Limits on short-range order in an alloy on the hcp lattice

The infinite hcp lattice consists of the integer points (x, y, z) with x − y ≡ 0 mod 3 for even z and x − y ≡ 1 mod 3 for odd z, with metric R² = x² + xy + y² + 2z². A fraction θ of the sites hold solute atoms (n = 1), and the rest host atoms (n = 0). Each symmetry class of pairs has a mean P = ⟨nᵢnⱼ⟩ and a Warren–Cowley parameter α = (P − θ²)/(θ − θ²).

class | R² | example | pairs per site
1 | 3 | (0,0,0) to (1,1,0), Δz = 0 | 3
1′ | 3 | (0,0,0) to (1,0,1), Δz = ±1 | 3
2 | 6 | (0,0,0) to (0,2,1) | 3
5 | 11 | (0,0,0) to (1,1,2) | 6

Bound α₅ from both sides, over all arrangements with (θ, α₁, α₁′, α₂) = (1/4, −0.3, 0, 0), (1/2, −0.3, −0.35, 0.4), (1/4, −0.25, −0.05, 0.6), (1/4, 0.2, 0.4, −0.15) or (1/4, −0.3, −0.25, 0.7).

An inequality that holds in every state of a small cluster can be averaged over all the cluster's symmetry images. That makes it a linear constraint on the moments (θ, P₁, P₁′, P₂, P₅) in any configuration, periodic or not. Below, a, b, c, … are the values on a cluster's sites, in order, and brackets give the classes of their pairs. Coexisting domains of periodic structures attain any weighted mean of their moments.

For (1/4, −0.3, 0, 0), P = (1 + 3α)/16.
Trivially P₁ ≥ 0, so α₁ ≥ −1/3. Let I be solute atoms only where y + 2z ≡ 0 mod 4 (8-site cell, space group Pmmn), with moments (1/4, 0, 0, 1/6, 0). Pure I attains it.
On the pair a (0,0,0), b (1,1,0) [in class 1], L₁ = ⟨a(1−b)⟩ = θ − P₁ ≥ 0.
P₁ = θ − L₁ ≤ 1/4, so α₁ ≤ 1. Let II be the pure host, with moments (0, 0, 0, 0, 0). Let III be the pure solute, with moments (1, 1, 1, 1, 1). The mixture (3/4) II + (1/4) III attains it.

Now fix α₁ = −0.3, so that P₁ = 1/160.
Trivially P₁′ ≥ 0, so α₁′ ≥ −1/3. Let IV be solute atoms only where 2x − 5y ≡ 0, 3, 11, 14, 15, 23 mod 24 (16-site cell, space group Cmcm), with moments (3/8, 1/6, 0, 1/6, 1/6). The mixture (3/160) II + (151/160) I + (3/80) IV attains it.
On the regular tetrahedron a (2,−1,0), b (0,0,0), c (1,1,0), d (1,0,1) [ab, ac, bc in class 1; ad, bd, cd in 1′], the integer N = a+b+c−d has ⟨N⟩ = 2θ and ⟨N²⟩ = 4θ + 6P₁ − 6P₁′, so N(N−1) ≥ 0 gives L₂ = θ + 3P₁ − 3P₁′ ≥ 0.
P₁′ = (θ + 3P₁ − L₂)/3 ≤ 43/480, so α₁′ ≤ 13/90. Let V be solute atoms only where y + z ≡ 0 mod 3 (6-site cell, space group C2/c), with moments (1/3, 0, 1/9, 1/9, 1/6). Let VI be solute atoms only where x + y + z ≡ 0 mod 2 (4-site cell, space group Pmmn), with moments (1/2, 1/6, 1/3, 0, 1/6). The mixture (43/160) II + (111/160) V + (3/80) VI attains it.

Now fix α₁′ = 0, so that P₁ = 1/160 and P₁′ = 1/16.
On the regular octahedron a (0,0,0), b (1,1,0), c (−1,2,0), d (1,0,1), e (−1,1,1), f (0,2,1) [ab, ac, bc, de, df, ef in 1; ad, ae, bd, bf, ce, cf in 1′; af, be, cd in 2], N = a+b+c+d+e+f has ⟨N⟩ = 6θ and ⟨N²⟩ = 6θ + 12P₁ + 12P₁′ + 6P₂, so (N−1)(N−2) ≥ 0 gives L₃ = 1 − 6θ + 6P₁ + 6P₁′ + 3P₂ ≥ 0.
P₂ = (6θ + L₃ − 1 − 6P₁ − 6P₁′)/3 ≥ 7/240, so α₂ ≥ −8/45. Let VII be solute atoms only where 2x − z ≡ 0 mod 6 (6-site cell, space group R32), with moments (1/6, 0, 0, 0, 1/12). Let VIII be solute atoms only at (0,0,0), (1,0,1), with periods (0,0,2), (2,2,0), (−2,4,0) (8-site cell, space group Cmcm), with moments (1/4, 0, 1/12, 0, 0). Let IX be solute atoms only where 2x − z ≡ 1, 3 mod 6 (6-site cell, space group R32), with moments (1/3, 1/6, 0, 0, 1/4). The mixture (3/10) VII + (2/5) VIII + (21/80) V + (3/80) IX attains it.
On a (0,0,0), b (1,1,0), c (−1,2,0), d (1,0,1), e (0,2,1) [ab, ac, bc, de in 1; ad, bd, be, ce in 1′; ae, cd in 2], N = a+b+c−d−e has ⟨N⟩ = θ and ⟨N²⟩ = 5θ + 8P₁ − 8P₁′ − 4P₂, so N(N−1) ≥ 0 gives L₄ = θ + 2P₁ − 2P₁′ − P₂ ≥ 0.
P₂ = θ + 2P₁ − 2P₁′ − L₄ ≤ 11/80, so α₂ ≤ 2/5. Let X be solute atoms only at (0,0,0), (0,2,1), with periods (0,0,2), (2,2,0), (−2,4,0) (8-site cell, D0₁₉ order), with moments (1/4, 0, 0, 1/4, 0). Let XI be solute atoms only where y ≡ 0, 1 mod 4 (8-site cell, space group Pbcm), with moments (1/2, 1/6, 1/3, 1/6, 1/6). The mixture (3/16) II + (13/40) X + (9/20) V + (3/80) XI attains it.

Now fix α₂ = 0, so that P₁ = 1/160, P₁′ = 1/16 and P₂ = 1/16.
Trivially P₅ ≥ 0, so α₅ ≥ −1/3. Let XII be solute atoms only at (0,0,0), (0,−1,1), (1,0,1), (−1,1,1), (1,3,1), (0,0,2), (2,2,2), (0,3,2), (1,4,2), (1,3,3), with periods (0,0,4), (5,2,0), (−2,7,0) (52-site cell, space group P-3), with moments (5/26, 1/26, 1/13, 0, 0). Let XIII be solute atoms only where z ≡ 0 mod 3 (6-site cell, space group P6₃/mmc), with moments (1/3, 1/3, 0, 0, 0). Let XIV be solute atoms only where z ≡ 0, 3 mod 4 (4-site cell, space group P-3m1), with moments (1/2, 1/2, 1/4, 1/4, 0). The mixture (39/1280) XII + (63/256) X + (909/1280) VIII + (3/320) XIII + (1/256) XIV attains it.
On (0,0,0), (−1,2,0), (1,1,2) [ab in 1; ac, bc in 5], (a+b−c)(a+b−c−1) ≥ 0 gives L₅ = θ + P₁ − 2P₅ ≥ 0.
P₅ = (θ + P₁ − L₅)/2 ≤ 41/320, so α₅ ≤ 7/20. Let XV be solute atoms only where z ≡ 1 mod 2 (2-site cell, space group P-6m2), with moments (1/2, 1/2, 0, 0, 1/2). The mixture (7/80) II + (27/80) VII + (9/16) V + (1/80) XV attains it. These bounds on α₅ span 51% of a lone pair's range, −1/3 to 1.

For (1/2, −0.3, −0.35, 0.4), P = (1 + α)/4, so P₁ = 7/40, P₁′ = 13/80 and P₂ = 7/20.
On (0,0,0), (1,0,1), (1,1,2) [ab, bc in 1′; ac in 5], (a+b+c−1)(a+b+c−2) ≥ 0 gives L₆ = 1 − 3θ + 2P₁′ + P₅ ≥ 0.
P₅ = 3θ + L₆ − 1 − 2P₁′ ≥ 7/40, so α₅ ≥ −3/10. Let XVI be solute atoms only where y + 2z ≡ 0, 1 mod 4 (8-site cell, space group Pnma), with moments (1/2, 1/6, 1/6, 1/3, 1/6). Let XVII be solute atoms only where x + y ≡ 0 mod 2 (4-site cell, B19 order), with moments (1/2, 1/6, 1/6, 1/2, 1/6). The mixture (33/40) XVI + (3/20) XVII + (1/40) XV attains it.
On a (2,−1,0), b (0,0,0), c (1,1,0), d (0,−1,1), e (1,0,1), f (−1,1,1), g (0,0,2), add these lines, whose means follow the arrows:
  −(a + c) − 2(d + f) − 3(b + e) → −12θ
  ab + ac + bc + de + df + ef → 6P₁
  2be + ae + bd + bf + ce + dg + fg → 8P₁′
  −(ag + cg) → −2P₅
Over 2⁷ states the least sum is −4, so L₇ = 2 − 6θ + 3P₁ + 4P₁′ − P₅ ≥ 0.
P₅ = 2 − 6θ + 3P₁ + 4P₁′ − L₇ ≤ 7/40, so α₅ ≤ −3/10. The mixture (33/40) XVI + (3/20) XVII + (1/40) XV attains it. That forces α₅ = −3/10.

For (1/4, −0.25, −0.05, 0.6), P = (1 + 3α)/16, so P₁ = 1/64, P₁′ = 17/320 and P₂ = 7/40.
On a (1,0,−1), b (0,0,0), c (1,1,0), d (−1,1,1), e (0,2,1) [bc, de in 1; ab, ac, bd, ce in 1′; be, cd in 2; ad, ae in 5], N = a−b−c+d+e has ⟨N⟩ = θ and ⟨N²⟩ = 5θ + 4P₁ − 8P₁′ − 4P₂ + 4P₅, so N(N−1) ≥ 0 gives L₈ = θ + P₁ − 2P₁′ − P₂ + P₅ ≥ 0.
P₅ = 2P₁′ + P₂ + L₈ − θ − P₁ ≥ 1/64, so α₅ ≥ −1/4. Let XVIII be solute atoms only where y ≡ 0 mod 3 (6-site cell, space group Cmcm), with moments (1/3, 0, 1/9, 1/9, 0). The mixture (51/320) II + (11/20) X + (63/320) XVIII + (3/32) XI attains it.
On a (2,−1,0), b (0,0,0), c (1,1,0), d (−1,2,0), e (0,−1,1), f (1,0,1), g (−1,1,1), k (2,1,1), l (0,2,1), m (0,0,2), o (1,1,2), add:
  4(a + g + l) + 2(b + c + d + f) → 20θ
  4(bc + bd + cd + fg + fl + gl + mo) + 2(ab + ac) + ef + eg + fk + kl → 36P₁
  2(em + ko) − (be + ck) − 2(af + gm + lo) − 4(bf + bg + cf + cl + dg + dl) → −28P₁′
  −2(ae + ak + go + lm) − 4(bl + cg + df) → −20P₂
  −4(am + ao) → −8P₅
  2(eo + km) − (bk + ce + de + dk) → 0, in a further class 4, with R² = 9
  2ad − (el + gk) → 0, in a further class 4′, with R² = 9
Over 2¹¹ states the least sum is 0, so L₉ = 5θ + 9P₁ − 7P₁′ − 5P₂ − 2P₅ ≥ 0.
P₅ = (5θ + 9P₁ − 7P₁′ − 5P₂ − L₉)/2 ≤ 23/320, so α₅ ≤ 1/20. The mixture (51/320) II + (39/80) X + (27/80) V + (1/64) III attains it. These bounds on α₅ span 23% of a lone pair's range, −1/3 to 1.

For (1/4, 0.2, 0.4, −0.15), P = (1 + 3α)/16, so P₁ = 1/10, P₁′ = 11/80 and P₂ = 11/320.
On a (1,0,−1), b (−1,1,−1), c (0,2,−1), d (2,−1,0), e (0,0,0), f (−2,1,0), g (1,1,0), k (−1,2,0), l (0,3,0), m (0,−1,1), o (1,0,1), p (−1,1,1), r (2,1,1), s (0,2,1), t (−2,3,1), u (0,0,2), v (1,1,2), w (−1,2,2), add:
  2(e + g + k + o + p + s) → 12θ
  −(ae + ag + be + bk + cg + ck + eo + ep + go + gs + kp + ks + ou + ov + pu + pw + sv + sw) − 2(do + em + fp + gr + kt + ls) → −30P₁′
  dm + dr + fm + ft + lr + lt → 6P₂
  am + ap + ar + as + bm + bo + bs + bt + co + cp + cr + ct + du + dv + ev + ew + fu + fw + gu + gw + ku + kv + lv + lw → 24P₅
Over 2¹⁸ states the least sum is 0, so L₁₀ = 2θ − 5P₁′ + P₂ + 4P₅ ≥ 0.
P₅ = (5P₁′ + L₁₀ − 2θ − P₂)/4 ≥ 49/1280, so α₅ ≥ −31/240. Let XIX be solute atoms only at (0,−1,−1), (−2,0,−1), (1,0,−1), (2,1,−1), (−3,0,0), (0,0,0), (3,0,0), (1,1,0), (2,2,0), (0,3,0), (0,−1,1), (−2,0,1), (1,0,1), (2,1,1), (−3,0,4), (1,1,4), (2,2,4), (0,3,4), (0,−1,5), (−2,0,5), (1,0,5), (2,1,5), (0,2,5), (3,2,5), (−3,0,6), (1,1,6), (2,2,6), (0,3,6), with periods (5,−1,0), (1,4,0), (0,0,10) (70-site cell, space group P2₁/m), with moments (2/5, 9/35, 8/35, 6/35, 2/35). The mixture (541/2560) II + (1053/2560) XII + (91/512) XIX + (471/2560) VI + (1/64) XIV only reaches −37/320.
On a cluster of 14 sites, optimized weights (not listed), checked on all 2¹⁴ states, give L₁₁ = 5θ + 2P₁ − 5P₁′ + 5P₂ − 7P₅ ≥ 0.
P₅ = (5θ + 2P₁ − 5P₁′ + 5P₂ − L₁₁)/7 ≤ 299/2240, so α₅ ≤ 53/140. Let XX be solute atoms only at (0,0,0), (0,3,0), (1,0,1), (1,1,2), (0,3,2), (0,2,3), with periods (2,2,0), (−2,4,0), (1,1,4) (16-site cell, space group Fdd2), with moments (3/8, 1/12, 1/6, 0, 1/6). The mixture (141/320) II + (3/8) XX + (39/320) VI + (9/320) XV + (11/320) III only reaches 11/30. These bounds on α₅ span 38% of a lone pair's range, −1/3 to 1.

For (1/4, −0.3, −0.25, 0.7), P = (1 + 3α)/16, so P₁ = 1/160, P₁′ = 1/64 and P₂ = 31/160.
Trivially P₅ ≥ 0, so α₅ ≥ −1/3. Let XXI be solute atoms only where 2x + 3z ≡ 0 mod 6 (6-site cell, space group P-62m), with moments (1/6, 0, 0, 0, 0). The mixture (1/64) II + (9/80) XXI + (57/80) X + (9/64) XVIII + (3/160) XIII attains it.
On a cluster of 18 sites, optimized weights (not listed), checked on all 2¹⁸ states, give L₁₂ = 28θ + 38P₁ + 43P₁′ − 28P₂ − 56P₅ ≥ 0.
P₅ = (28θ + 38P₁ + 43P₁′ − 28P₂ − L₁₂)/56 ≤ 159/3584, so α₅ ≤ −65/672. Let XXII be solute atoms only where 2x − z ≡ 0, 1 mod 5 (10-site cell, space group C2/c), with moments (2/5, 1/15, 2/15, 1/5, 7/30). The mixture (1/320) II + (3/16) VII + (11/16) X + (9/320) V + (3/32) XXII only reaches −13/120. These bounds on α₅ span 18% of a lone pair's range, −1/3 to 1. They rule out α₅ = 0.

The searches whose results were kept took 4 s.